A sum of squares for the transverse-field Ising model on a graph of six sites and six bonds

Each site has a spin ½ with Pauli matrices X, Y, Z, and a string is a product of these. Enclose the lowest eigenvalue E₀ of
  (a) H = −2Z₁Z₂ − 2Z₁Z₃ − 2Z₂Z₄ − 2Z₃Z₅ − 2Z₄Z₅ − 2Z₄Z₆ − 5X₁ − 2X₂ − 5X₃ − 2X₄ − 2X₅ − 5X₆
  (b) H = −2Z₁Z₂ − 4Z₁Z₃ − Z₂Z₄ − 2Z₃Z₅ − Z₄Z₅ − 4Z₄Z₆ − 5X₁ − X₂ − 5X₃ − 2X₄ − X₅ − X₆

Bounds are rounded outwards (lower ones down, upper ones up). Unless stated otherwise, percentages come from the rounded numbers as printed.

(a) Giving each term its own lowest eigenvalue, E₀ ≥ −33. The aim is to write the energy as a constant plus squares A†A, whose means cannot be negative. H is unchanged by the site permutation (1 3)(2 5). Average the ground state over the group that this generates, and write ≃ between operators that then have equal means. Then H ≃ −4Z₁Z₂ − 2Z₁Z₃ − 4Z₂Z₄ − 2Z₄Z₆ − 10X₁ − 4X₂ − 2X₄ − 5X₆. In A†A, two strings with real coefficients leave a cross term only if they commute, and a relative factor i reverses that. Take
  A₁ = 6 − 2Z₄Z₆ − 5X₆ + iY₄Z₆
    A₁†A₁ = 66 − 24Z₄Z₆ − 60X₆ − 4X₄ − 10Y₄Y₆
  A₂ = 8 − 3Z₁Z₂ − 4Z₂Z₄ − 6X₂ + iY₄Z₅
    A₂†A₂ = 126 − 48Z₁Z₂ − 64Z₂Z₄ − 96X₂ + 24Z₁Z₄ − 8Z₂X₄Z₅
  A₃ = 4 − 2Z₂Z₄ − 5X₄ − 2iY₄Z₅ − 2iZ₄Y₆
    A₃†A₃ = 53 − 16Z₂Z₄ − 40X₄ + 8Z₂X₄Z₅ − 20Z₄Z₅ + 20Y₄Y₆ ≃ 53 − 36Z₂Z₄ − 40X₄ + 8Z₂X₄Z₅ + 20Y₄Y₆
  A₄ = 12 − 2Z₁Z₂ − 2Z₁Z₃ − 10X₁ − Z₁Z₄
    A₄² = 253 − 48Z₁Z₂ − 48Z₁Z₃ − 240X₁ − 24Z₁Z₄ + 8Z₂Z₃ + 4Z₂Z₄ + 4Z₃Z₄ ≃ 253 − 48Z₁Z₂ − 48Z₁Z₃ − 240X₁ − 20Z₁Z₄ + 8Z₁Z₅ + 4Z₂Z₄
Let W = 2A₁†A₁ + A₂†A₂ + A₃†A₃ + A₄², and compare it with the energy term by term:
operator | coefficient in W | in 24H
Z₁Z₂ | −48 − 48 = −96 | −96
Z₁Z₃ | −48 | −48
Z₂Z₄ | −64 − 36 + 4 = −96 | −96
Z₄Z₆ | 2·(−24) = −48 | −48
X₁ | −240 | −240
X₂ | −96 | −96
X₄ | 2·(−4) − 40 = −48 | −48
X₆ | 2·(−60) = −120 | −120
Y₄Y₆ | 2·(−10) + 20 = 0 | 0
Z₁Z₄ | 24 − 20 = 4 | 0
Z₂X₄Z₅ | −8 + 8 = 0 | 0
Z₁Z₅ | 8 | 0
1 | 2·66 + 126 + 53 + 253 = 564 | 0
So 24H ≃ W − 564 − 4Z₁Z₄ − 8Z₁Z₅. As ⟨W⟩ ≥ 0 and no string's mean exceeds 1 in size, E₀ ≥ (−564 − 4 − 8)/24 = −24.

For an upper bound, start from the state with X₁ = X₂ = X₃ = X₄ = X₅ = X₆ = 1. With c = cos θ and s = sin θ, U = exp(iθG/2) has U†PU = cP + i·sPG if P anticommutes with G. Apply U in turn for
  G = Z₂Y₄, c₁ = 15/17, s₁ = 8/17
  G = Z₄Y₅, c₂ = 15/17, s₂ = 8/17
  G = Z₄Y₆, c₃ = 24/25, s₃ = 7/25
  G = Y₁Z₂, c₄ = 24/25, s₄ = 7/25
Only products of the fixed strings have nonzero means in the starting state, so ⟨Z₁Z₂⟩ = s₄ = 7/25, ⟨Z₁Z₃⟩ = ⟨Z₃Z₅⟩ = 0, ⟨Z₂Z₄⟩ = s₁ = 8/17, ⟨Z₄Z₅⟩ = s₂ = 8/17, ⟨Z₄Z₆⟩ = s₃ = 7/25, ⟨X₁⟩ = c₄ = 24/25, ⟨X₂⟩ = c₁c₄ = 72/85, ⟨X₃⟩ = 1, ⟨X₄⟩ = c₁c₂c₃ = 216/289, ⟨X₅⟩ = c₂ = 15/17, ⟨X₆⟩ = c₃ = 24/25. This gives ⟨H⟩ = −2·(7/25) − 2·(8/17) − 2·(8/17) − 2·(7/25) − 5·(24/25) − 2·(72/85) − 5 − 2·(216/289) − 2·(15/17) − 5·(24/25) ≤ −22.5559.

Hence −24 ≤ E₀ ≤ −22.5559, a gap of 6.4% of the trial energy's depth below the spectrum's mean (at 0). Numerically (uncertified) E₀ ≈ −23.1963, so the lower bound has 56% of the slack. Of the unrounded lower bound's slack in the ground state, in shares rounded to add up, the squares in turn hold 7%, 19%, 11%, 16%, and the leftover terms 47%.

(b) Term by term, E₀ ≥ −29. Average as before. Then H ≃ −4Z₁Z₂ − 4Z₁Z₃ − 2Z₂Z₄ − 4Z₄Z₆ − 10X₁ − 2X₂ − 2X₄ − X₆. Take
  A₁ = 5 − 6X₁ − 2iY₁Z₂ − 2iY₁Z₃
    A₁†A₁ = 69 − 60X₁ − 24Z₁Z₂ − 24Z₁Z₃ + 8Z₂Z₃ ≃ 69 − 60X₁ − 24Z₁Z₂ − 24Z₁Z₃ + 8Z₁Z₅
  A₂ = 3 − 6X₄ − 2iY₄Z₅ − 3iY₄Z₆ − iZ₄Y₆
    A₂†A₂ = 59 − 36X₄ − 24Z₄Z₅ − 36Z₄Z₆ + 12Y₄Y₆ + 12Z₅Z₆ + 6X₄X₆ ≃ 59 − 36X₄ − 24Z₂Z₄ − 36Z₄Z₆ + 12Y₄Y₆ + 12Z₂Z₆ + 6X₄X₆
  A₃ = 6 − 4Z₄Z₅ − 6X₅ − Z₅Z₆
    A₃² = 89 − 48Z₄Z₅ − 72X₅ − 12Z₅Z₆ + 8Z₄Z₆ ≃ 89 − 48Z₂Z₄ − 72X₂ − 12Z₂Z₆ + 8Z₄Z₆
  A₄ = 3Z₄ − 3Z₆ − iY₄ + iY₆
    A₄†A₄ = 20 − 18Z₄Z₆ − 6X₄ − 6X₆ − 2Y₄Y₆
Let W = 6A₁†A₁ + A₂†A₂ + A₃² + 6A₄†A₄:
operator | in W | in 36H
Z₁Z₂ | 6·(−24) = −144 | −144
Z₁Z₃ | 6·(−24) = −144 | −144
Z₂Z₄ | −24 − 48 = −72 | −72
Z₄Z₆ | −36 + 8 + 6·(−18) = −136 | −144
X₁ | 6·(−60) = −360 | −360
X₂ | −72 | −72
X₄ | −36 + 6·(−6) = −72 | −72
X₆ | 6·(−6) = −36 | −36
Z₁Z₅ | 6·8 = 48 | 0
Y₄Y₆ | 12 + 6·(−2) = 0 | 0
Z₂Z₆ | 12 − 12 = 0 | 0
X₄X₆ | 6 | 0
1 | 6·69 + 59 + 89 + 6·20 = 682 | 0
So 36H ≃ W − 682 − 8Z₄Z₆ − 48Z₁Z₅ − 6X₄X₆. Thus E₀ ≥ (−682 − 8 − 48 − 6)/36 = −62/3 ≥ −20.6667.

For an upper bound, take these blocks side by side (unnormalized, with Z = 1 on ↑):
  2|↑↑⟩ + 2|↑↓⟩ + 2|↓↑⟩ + 5|↓↓⟩ on sites 1 and 3, with ⟨X₁⟩ = ⟨X₃⟩ = 28/37, ⟨Z₁⟩ = ⟨Z₃⟩ = −21/37, ⟨Z₁Z₃⟩ = 21/37
  |↑⟩ + 4|↓⟩ on site 2, with ⟨X₂⟩ = 8/17, ⟨Z₂⟩ = −15/17
  |↑↑⟩ + |↑↓⟩ + |↓↑⟩ + 6|↓↓⟩ on sites 4 and 6, with ⟨X₄⟩ = ⟨X₆⟩ = 14/39, ⟨Z₄⟩ = −35/39, ⟨Z₄Z₆⟩ = 35/39
  |↑⟩ + 4|↓⟩ on site 5, with ⟨X₅⟩ = 8/17, ⟨Z₅⟩ = −15/17
A term's mean is the product of its parts' means in the blocks. This gives ⟨H⟩ = −2·(−21/37)·(−15/17) − 4·(21/37) − (−15/17)·(−35/39) − 2·(−21/37)·(−15/17) − (−35/39)·(−15/17) − 4·(35/39) − 5·(28/37) − 8/17 − 5·(28/37) − 2·(14/39) − 8/17 − 14/39 ≤ −19.0325.

Hence −20.6667 ≤ E₀ ≤ −19.0325, a gap of 8.6% of the trial energy's depth below the spectrum's mean (at 0). Numerically E₀ ≈ −19.3543, so the lower bound has 80% of the slack. The squares hold 11%, 4%, 19%, under 1%, and the leftover terms 66%.